Delsarte–Yudin bounds for 140 particles on the sphere S⁴ with the Riesz repulsion 1/r²

N = 140 classical particles lie on the unit sphere in ℝ⁵, and r is the chord between two. The energy E sums 1/r² over all 9730 pairs, and E₀ is its minimum.

Bounds are rounded outwards (lower ones down, upper ones up) after allowing for numerical error, which can move even a round value. Gaps come from the printed bounds, and shares of the gap are rounded so that they add up.

With t = x·y = 1 − r²/2, a pair has f(t) = 1/(2 − 2t). The zonal polynomials of S⁴ are P₁ = t, P₂ = (5t² − 1)/4, P₃ = (7t³ − 3t)/4, P₄ = (21t⁴ − 14t² + 1)/8, P₅ = (33t⁵ − 30t³ + 5t)/8, P₆ = (429t⁶ − 495t⁴ + 135t² − 5)/64, … By the addition theorem, each structure factor S_k = 1 + (1/70) Σ_pairs P_k(t) is a sum of squares. For h = Σ c_k P_k,
E = 9800 c₀ − 70 h(1) + Σ_pairs (f − h) + 70 Σ_(k≥1) c_k S_k,
so E₀ ≥ 9800 c₀ − 70 h(1) if h ≤ f and c₁, c₂, … ≥ 0.

Where should h touch f? The uniform moments are ⟨t^j⟩ = 0, 1/5, 0, 3/35, 0, 1/21, 0, 1/33, 0, … If S₁ to S_m vanished, a particle's 139 partners would have Σ t^j = 140⟨t^j⟩ − 1 = −1, 27, −1, 11, −1, 17/3, −1, 107/33, −1, … up to j = m. Rule m, the Gauss or Radau quadrature for these sums, puts w partners at each root t of a polynomial. As f's derivatives are nonnegative, its Hermite interpolant there is an h ≤ f. Each has c_k ≥ 0, and proves E₀ ≥ 70 Σ w f. The last column is the rule's own 1 + Σ w P_(m+1)(t), which no real configuration can make negative. All entries are calculated from the unrounded t and w.
m | polynomial | t (w) | f(t) | lower bound | S_(m+1)
1 | 139t + 1 | −0.007 (139) | 0.4964 | 4830 | −34
2 | (t + 1)(69t − 13) | −1 (22.88), 0.188 (116.12) | 0.2500, 0.6161 | 5408 | −37
3 | 67t² + 2t − 13 | −0.456 (68.28), 0.426 (70.72) | 0.3435, 0.8708 | 5952 | −15
4 | (t + 1)(91t² − 22t − 13) | −1 (6.72), −0.276 (79.08), 0.518 (53.2) | 0.2500, 0.3919, 1.037 | 6147 | −16
5 | 84t³ + 7t² − 34t − 1 | −0.665 (30.93), −0.029 (72.56), 0.611 (35.51) | 0.3003, 0.4858, 1.285 | 6312 | −7.7
6 | (t + 1)(33t³ − 7t² − 11t + 1) | −1 (2.57), −0.528 (42.78), 0.088 (65.43), 0.652 (28.22) | 0.2500, 0.3272, 0.5483, 1.437 | 6374.3 | −7.2
7 | 27t⁴ + 6t³ − 16t² − 2t + 1 | −0.782 (14.39), −1/3 (48.6), 0.207 (53.65), 0.685 (22.36) | 0.2806, 0.3750, 0.6309, 1.588 | 6413.7 | −2.7
8 | (t + 1)(33t⁴ − 18t² + 1) | −1 (1), −0.695 (20.64), −0.251 (48.36), 0.251 (48.36), 0.695 (20.64) | 0.2500, 0.2950, 0.3998, 0.6672, 1.638 | 6422.4 | 0
The rule for m = 9 is the same. Rule 8 has S₁₀ = 8.3, S₁₁ = 0, S₁₂ = −2.5, S₁₃ = 0, S₁₄ = 2.5.

For an explicit h of degree 5, round the nodes to −0.7, −0.7, 0, 0, 0.6, 0.6 (doubled where h is tangent). Calculated unrounded and shown to 5 decimals, f's divided differences are
order 0: 0.29412, 0.29412, 0.5, 0.5, 1.25, 1.25
order 1: 0.17301, 0.29412, 0.5, 1.25, 3.125
order 2: 0.17301, 0.29412, 1.25, 3.125
order 3: 0.17301, 0.73529, 3.125
order 4: 0.43253, 1.83824
order 5: 1.08131
h = 0.29412 + 0.17301(t + 0.7) + 0.17301(t + 0.7)² + 0.17301(t + 0.7)²t + 0.43253(t + 0.7)²t² + 1.08131(t + 0.7)²t²(t − 0.6)
= 0.5 + 0.5t + 0.30926t² + 0.40009t³ + 1.29758t⁴ + 1.08131t⁵
= 0.67307 + 0.92892 P₁ + 0.93945 P₂ + 0.79034 P₃ + 0.49432 P₄ + 0.26214 P₅.
Here f − h = (t + 0.7)²t²(t − 0.6)² f⁽⁶⁾(ξ)/720 ≥ 0, h(1) = 4.08824 and E₀ ≥ 6309.

Rule 8 violates S₁₂ ≥ 0. Linear programs go further, with h ≤ f proved in interval arithmetic.
degree | k > 8 held at S_k ≈ 0 | nearest shells t (w) with w ≥ 0.01, uncertified | lower bound | next S_k ≤ −0.002 (k ≤ 26) | seconds
12 | 12 | −0.143 (31.57), 0.269 (44.67), 0.697 (20.18) | 6424.0 | S₁₃ = −1.5 | 0.06
13 | 11, 12, 13 | −0.045 (23.03), 0.283 (41.21), 0.698 (19.95) | 6424.67 | S₁₄ = −0.71 | 0.08
14 | 11, 12, 13, 14 | −0.004 (21.82), 0.29 (39.26), 0.699 (19.84) | 6424.92 | S₂₁ = −0.17 | 0.05
21 | 11, 12, 13, 14, 21 | −0.001 (21.54), 0.29 (39.11), 0.699 (19.84) | 6424.93 | – | 0.07

The best of 1000 numerical descents has, numerically, 75 kinds of site, with t from −0.996 to 0.772. Its verified energy gives 6424.93 ≤ E₀ ≤ 6434.27. Random positions average 7297.5, so the correlation energy (the amount that the upper bound saves) is 863.2. Relative to the correlation energy, the gap is 186% at degree 1, 119% at 2, 56% at 3, 33% at 4, 14% at 5, 6.9% at 6, 2.4% at 7, 1.4% at 8, 1.2% at 12, 1.1% at 13, 1.1% at 14 and 1.1% at 21.

Of the remaining gap of 9.34, Σ (f − h) supplies 56.2% (all shares are uncertified, and from unrounded values). Here the trial's pairs are assigned to the relaxed optimum's nearest shell in t:
r | partners, relaxed | partners, trial | share of gap
0.776 | 19.8 | 20.2 | 45.0%
1.192 | 39.1 | 37.61 | 9.8%
1.415 | 21.5 | 24.6 | 0.6%
1.616 | 36.5 | 22.54 | 0.1%
1.676 | 2.71 | 16.63 | 0.1%
1.842 | 16.4 | 11.63 | 0.1%
1.911 | 2.22 | 5.24 | 0.2%
2.000 | 0.73 | 0.54 | 0.3%
The S_k supply 43.8%, with 9.5% from those that the next table leaves out. Forbidding P_k at degree 21 adds the last column to the relative gap. A 0 means zero within the solvers' tolerance.
k | c_k | relaxed S_k | trial S_k | share of gap | loss
1 | 1.02 | 0 | 6.1×10⁻⁷ | under 0.1% | 367%
2 | 1.15 | 0 | 0.00015 | 0.1% | 161%
6 | 0.393 | 0 | 0.0095 | 2.8% | 12%
7 | 0.181 | 0 | 0.044 | 5.9% | 4.7%
8 | 0.0502 | 0 | 0.24 | 9.1% | 0.55%
9 | 0 | 1.1 | 2.3 | 0% | 0
10 | 0 | 6.0 | 3.2 | 0% | 0
11 | 0.0142 | 0 | 0.74 | 7.9% | 0.052%
12 | 0.0215 | 0 | 0.53 | 8.5% | 0.28%

No slack term can exceed the gap, so a ground state has every r ≥ 0.26 (by interval bounds on the last f − h; the trial's least is 0.675) and S₁ ≤ 9.34/(70c₁) ≤ 0.14, or |Σx| ≤ 4.5.